Beyond T2 with three-electron density matrices: 1-methylbutadiene (C₅H₈), (6e, 6o)

The model geometry is Cs, with these bond lengths in Å: C1–C2 1.33; C2–C3 1.44; C3–C4 1.33; C4–C5 1.49; C1–H1 1.08; C1–H2 1.08; C2–H3 1.08; C3–H4 1.08; C4–H5 1.08; C5–H6, C5–H8 1.09; C5–H7 1.09. Angles: C4–C3–C2 124°, C1–C2–C3 124°, C5–C4–C3 125°, H4–C3–C2 116°, H3–C2–C3 116°, H5–C4–C3 120°, H1–C1–C2 122°, H2–C1–C2 122°, H7–C5–C4 111°, H6–C5–C4 110°. Dihedrals: H6–C5–C4–C3 121°, C4–C3–C2–C1 180°, C5–C4–C3–C2 180°, H4–C3–C2–C1 0°, H3–C2–C3–C4 0°, H5–C4–C3–C2 0°, H1–C1–C2–C3 180°, H2–C1–C2–C3 0°, H7–C5–C4–C3 0°. H is the Coulomb Hamiltonian of 6 electrons in the 6 natural orbitals of a ¹A′ CASSCF/6-31G solution, with 16 inner orbitals (15 a′, 1 a″) kept full. This finite model is defined by its integrals in double precision, and its lower bounds say nothing about the continuum.

Orbitals (Cs labels; main atomic weights):
1 (a′): σ(C3–C4); C3 2p 37%, C4 2p 37%
2 (a″): π(C–C); C2/C4 2p 49%, C3 2p 40%
3 (a″): π(C1–C2, C3–C4); C1 2p 41%, C2 2p 24%, C4 2p 23%
4 (a″): π*(C1–C2, C3–C4); C2/C4 2p 51%, C1 2p 38%
5 (a″): π*(C–C); C3 2p 39%, C2 2p 26%, C4 2p 24%
6 (a′): σ*(C3–C4); C3 2p 26%, C4 2p 25%, C4 2s 24%

The determinant Φ with occupations |222000⟩ lies at −193.8853 hartree. E is H's lowest singlet eigenvalue, in millihartree (mEh) from there, and −E will be called the correlation energy. How much of the gap that the two-electron conditions leave do the four three-electron conditions close, and which of them matter?

Energy bounds are rounded outwards (lower ones down, upper ones up). The gaps and percentages that follow come from the printed numbers.

⟨H⟩ is linear in the one- and two-electron density matrices (the moments), so its minimum under conditions that every state obeys is a lower bound, here certified in interval arithmetic. The minimizing moments are called the optimum. With annihilators a, occupations n = a†a and their total N, ⟨B†B⟩ ≥ 0 for any linear combination B of monomials aa (D), a†a† (Q) or a†a (G). For aaa (T1) or a†aa (T2), the three-electron terms cancel in ⟨B†B + BB†⟩ ≥ 0. The moments are spin-invariant, and obey the sum rules ⟨X(N − 6)⟩ = ⟨XS_z⟩ = 0 for X = 1 or a†a.

Full CI (95 ¹A′ functions) gives a state Ψ with the leading weights |222000⟩ 0.907, |220200⟩ 0.033, |211110⟩ 0.028, |202020⟩ 0.0062, |202200⟩ 0.0051, |220020⟩ 0.0036. Ψ proves E ≤ −85.7868 and is numerically exact, so a lower bound's gap to that is its own slack. With two-electron moments alone:
conditions | E ≥ | gap | gap over −E | seconds
DQG | −89.78 | 3.9932 | 4.7% | 0.1
DQG+T1 | −86.499 | 0.7122 | 0.83% | 0.2
DQG+T1+T2 | −85.8669 | 0.0801 | 0.093% | 0.8

T1 and T2 each ask only that a sum of two squares be positive. With three-electron moments as further unknowns, each square can be held positive alone: ⟨B†B⟩ ≥ 0 for B of type aaa (D3) and a†a†a† (Q3), which add up to T1, and a†aa (E3) and a†a†a (F3), which add up to T2. The sum rules, now also with X = a†a†aa, tie the 20 electron triples to the 15 pairs. The unknowns grow from 204 to 1,579, and the new conditions are matrices of these sizes, by spatial symmetry.
operators | a′ | a″
D3, Q3, spin 1/2 | 34 | 36
D3, Q3, spin 3/2 | 12 | 8
E3, F3, spin 1/2 | 104 | 112
E3, F3, spin 3/2 | 46 | 44

Each line below adds some of them to DQG+T1+T2. An eigenvalue is the least value of a condition's mean square over B with coefficients of norm 1, and the last column has those below −10⁻⁵ of the conditions left out, at the optimum found. That optimum is uncertified. Its three-electron moments do not enter ⟨H⟩ and need not be unique, so one violated inequality can sometimes be mended at no cost, even where the whole condition cannot.
added | E ≥ | gap over −E | share of the DQG+T1+T2 gap closed | seconds | eigenvalues
D3 and Q3 | −85.8665 | 0.093% | 0.5% | 5.2 | E3 −0.00098, F3 −0.0010
E3 | −85.7921 | 0.0062% | 93% | 11 | Q3 −0.00006, F3 −0.00007
F3 | −85.7941 | 0.0085% | 91% | 11 | D3 −0.00008, E3 −0.00010
E3 and F3 | −85.7880 | 0.0014% | 99% | 10 | –
all four | −85.7880 | 0.0014% | 99% | 8.3 | –

With D3 and Q3, the optimum violates F3, for example on orbitals 1 [σ(C3–C4)], 2 [π(C–C)], 4 [π*(C1–C2, C3–C4)], 5 [π*(C–C)] and 6 [σ*(C3–C4)]. Take B₁ = a†₄↑a†₅↑a₅↓, B₂ = a†₄↑a†₅↑a₄↓ and B₃ = a†₁↑a†₂↑a₆↓.
rounded mean of | Ψ | optimum
B₁†B₁ = (1−n₄↑)(1−n₅↑)n₅↓ = n₅↓ − n₄↑n₅↓ − n₅↑n₅↓ + n₄↑n₅↑n₅↓ | 0.00309 | 0.00325
B₂†B₂ = (1−n₄↑)n₄↓(1−n₅↑) | 0.00224 | 0.00235
B₃†B₃ = (1−n₁↑)(1−n₂↑)n₆↓ | 0.00023 | 0.00012
B₁†B₂ = (1−n₄↑)(1−n₅↑)a†₅↓a₄↓ | 0.00215 | 0.00229
B₁†B₃ = a†₅↓a₅↑a₄↑a†₁↑a†₂↑a₆↓ = a†₁↑a†₂↑a†₅↓a₆↓a₅↑a₄↑ | −0.00002 | 0.00007
B₂†B₃ = a†₄↓a₅↑a₄↑a†₁↑a†₂↑a₆↓ = a†₁↑a†₂↑a†₄↓a₆↓a₅↑a₄↑ | −0.00002 | −0.00042
For B = B₁ − B₂ − 2B₃, the last column gives ⟨B†B⟩ = 0.00325 + 0.00235 + 4×0.00012 − 2×0.00229 − 4×0.00007 − 4×0.00042 = −0.00046, against 0.00195 in Ψ. T2 lets this pass, because the optimum's ⟨BB†⟩ is about 3.8, which makes up for it. Imposing this 3×3 block alone gains next to nothing.

The optima can be compared with Ψ. In this selection, n with no arrow counts both spins, and S is an orbital's spin.
rounded mean of | Ψ | all four | DQG+T1+T2 | DQG
n₁ | 1.983 | 1.983 | 1.983 | 1.982
n₂ | 1.938 | 1.938 | 1.938 | 1.935
n₃ | 1.889 | 1.889 | 1.889 | 1.879
n₄ | 0.114 | 0.114 | 0.114 | 0.122
n₅ | 0.059 | 0.059 | 0.059 | 0.064
n₆ | 0.017 | 0.017 | 0.017 | 0.018
a†₄↑a†₄↓a₃↓a₃↑ | −0.176 | −0.176 | −0.176 | −0.197
a†₅↑a†₅↓a₂↓a₂↑ | −0.082 | −0.082 | −0.082 | −0.110
a†₄↑a†₄↓a₂↓a₂↑ | −0.071 | −0.071 | −0.071 | −0.074
S₄·S₅ | −0.021 | −0.021 | −0.021 | −0.014
S₂·S₃ | −0.020 | −0.020 | −0.020 | −0.013

So −85.7880 ≤ E ≤ −85.7868. The three-electron conditions divide the gap by about 0.0801/0.0012 = 67, for 10 times the run time.